Zero-range trimers of two identical ⁵²Cr bosons and one ⁸⁸Sr atom

Two identical ⁵²Cr bosons and one ⁸⁸Sr atom are at rest in the continuum, with orbital angular momentum L = 0. Units are such that ħ²/2m = 1 and 13/22. The ⁵²Cr–⁸⁸Sr and ⁵²Cr–⁵²Cr pairs have zero-range s-wave forces, which act only while the third particle's wave number q is below Λ = 1. The scattering length is a₁ = −50, −100, −1000, ∞, 1000, 100 or 20 for the first, with a₂ = 200. Enclose the trimers' energies E = −B.

Bounds and ranges are rounded outwards (lower ends down, upper ends up), with λ and each entry of Schur's maximum rounded up. Percentage excesses come from the printed bounds.

Counting levels. Below the dimer threshold, the number of levels under −B equals the number of eigenvalues above 1 of the Skorniakov–Ter-Martirosian kernel K(q, q′) on 0 < q < Λ (Birman–Schwinger). With k = ħ²/2m, a pair ij and its spectator l have kinetic energy κp² + νq², where κ = kᵢ + kⱼ and ν = kₗ + kᵢkⱼ/κ, and d(q) is the pair's inverse scattering amplitude. Passing a particle k from a pair κ to a pair κ′ contributes w/(π sin φ) times the Legendre function Q₀(z) = artanh(1/z), where sin φ = k/√(κκ′) and w counts the exchanges:
⁵²Cr–⁸⁸Sr has κ = 35/22 and ν = 48/35, so d₁(q) = √(0.8620q² + (22/35)B) − 1/a₁;
⁵²Cr–⁵²Cr has κ = 2 and ν = 12/11, so d₂(q) = √((6/11)q² + (1/2)B) − 1/a₂;
w = 1 and sin φ ≈ 0.3714 give K₁₁ ≈ 0.8570 Q₀[((35/22)q² + (35/22)q′² + B)/((13/11)qq′)]/√(d₁(q) d₁(q′));
w = √2 and sin φ ≈ 0.5606 give K₁₂ ≈ 0.8030 Q₀[(2q² + (35/22)q′² + B)/(2qq′)]/√(d₁(q) d₂(q′)).
K is symmetric, and its other blocks vanish. These decimals are rounded, and everything is calculated from the unrounded κ, ν and sin φ.

Scale invariance. At B = 1/a = 0 and without the cut-off, each block multiplies q^(is − 1/2) by 2w sinh(φs)/[s sin 2φ cosh(πs/2)], with q measured in units of √κ. At s = 0 these form the matrix [1.1035, 1.8130; 1.8130, 0], whose top eigenvalue is at most λ = 2.447. It falls to 1 at s₀ ∈ [1.01732, 1.01733], so when every a is infinite there is an Efimov tower, with energy ratios tending to exp(2π/s₀) ≈ 481. Since Q₀ is positive and falls as B grows, Schur's test rules out levels below −B if d(q) ≥ λq√(ν/κ) for all q < Λ. Take a₁ = 20, where the threshold is at B ≈ 0.003977. The worst q is Λ, so B ≤ max of κ(λΛ√(ν/κ) + 1/a)² − νΛ², that is of 7.21 and 5.48.

Sharper tests. A trace of K² or K⁴ below 1 also excludes levels. For two-sided bounds, K is interpolated at n Gauss points on each of about 5 panels (more at shallower depths). Analyticity bounds the error in the Hilbert–Schmidt norm by a δ ∝ 3⁻ⁿ, and no eigenvalue moves by more. For the lowest level:
test | B ≥ | B ≤ | its excess over the best lower bound | time
Schur's test | – | 7.21 | 9068% | <0.01 s
tr K² < 1 | – | 0.121 | 54% | 0.05 s
tr K⁴ < 1 | – | 0.0840 | 6.8% | 0.05 s
n = 7, δ ≈ 0.071 | 0.043 | 0.11 | 40% | 0.1 s
n = 10, δ ≈ 0.0026 | 0.0777 | 0.0796 | 1.2% | 0.08 s
n = 14, δ ≈ 3.2×10⁻⁵ | 0.078633 | 0.078656 | 0.015% | 0.1 s
n = 19, δ ≈ 1.3×10⁻⁷ | 0.07864424 | 0.07864448 | 0.00031% | 0.1 s
At that level K's largest eigenvalues in size are about 1.000, −0.532, 0.178, −0.098 and 0.032; all but the 1 are slack in the traces. The leading eigenvector is 65% ⁵²Cr–⁸⁸Sr and 35% ⁵²Cr–⁵²Cr. As the depth below threshold shrinks, the three highest eigenvalues rise (uncertified; the trace runs over all, unrounded):
depth | first | second | third | tr K²
7 | 0.0390 | 0.00013 | 6.0×10⁻⁷ | 0.001980
0.7 | 0.3681 | 0.0193 | 0.00117 | 0.1753
0.07 | 1.018 | 0.1857 | 0.0337 | 1.376
0.007 | 1.605 | 0.5072 | 0.1444 | 3.600
0.0007 | 2.061 | 0.7997 | 0.2634 | 6.045
7×10⁻⁶ | 2.465 | 1.000 | 0.3405 | 8.417
7×10⁻⁸ | 2.524 | 1.024 | 0.3491 | 8.775

The spectrum, with n = 19 (14 for the last column) and up to five levels. Depths are measured from the threshold.
a₁ | threshold B | depths of the levels | any other is shallower than
−50 | 5.000×10⁻⁵ | [0.05030, 0.05031] | 5×10⁻⁹
−100 | 5.000×10⁻⁵ | [0.05390, 0.05391]; [2.315×10⁻⁵, 2.316×10⁻⁵] | 5×10⁻⁹
−1000 | 5.000×10⁻⁵ | [0.05727, 0.05728]; [0.0001207, 0.0001208] | 5×10⁻⁹
∞ | 5.000×10⁻⁵ | [0.05765, 0.05766]; [0.0001378, 0.0001379] | 5×10⁻⁹
1000 | 5.000×10⁻⁵ | [0.05803, 0.05804]; [0.0001563, 0.0001564] | 5×10⁻⁹
100 | 0.0001591 | [0.06143, 0.06144]; [0.0002875, 0.0002876] | 2×10⁻⁸
20 | 0.003977 | [0.07466, 0.07467]; [6.988×10⁻⁶, 6.990×10⁻⁶] | 4×10⁻⁷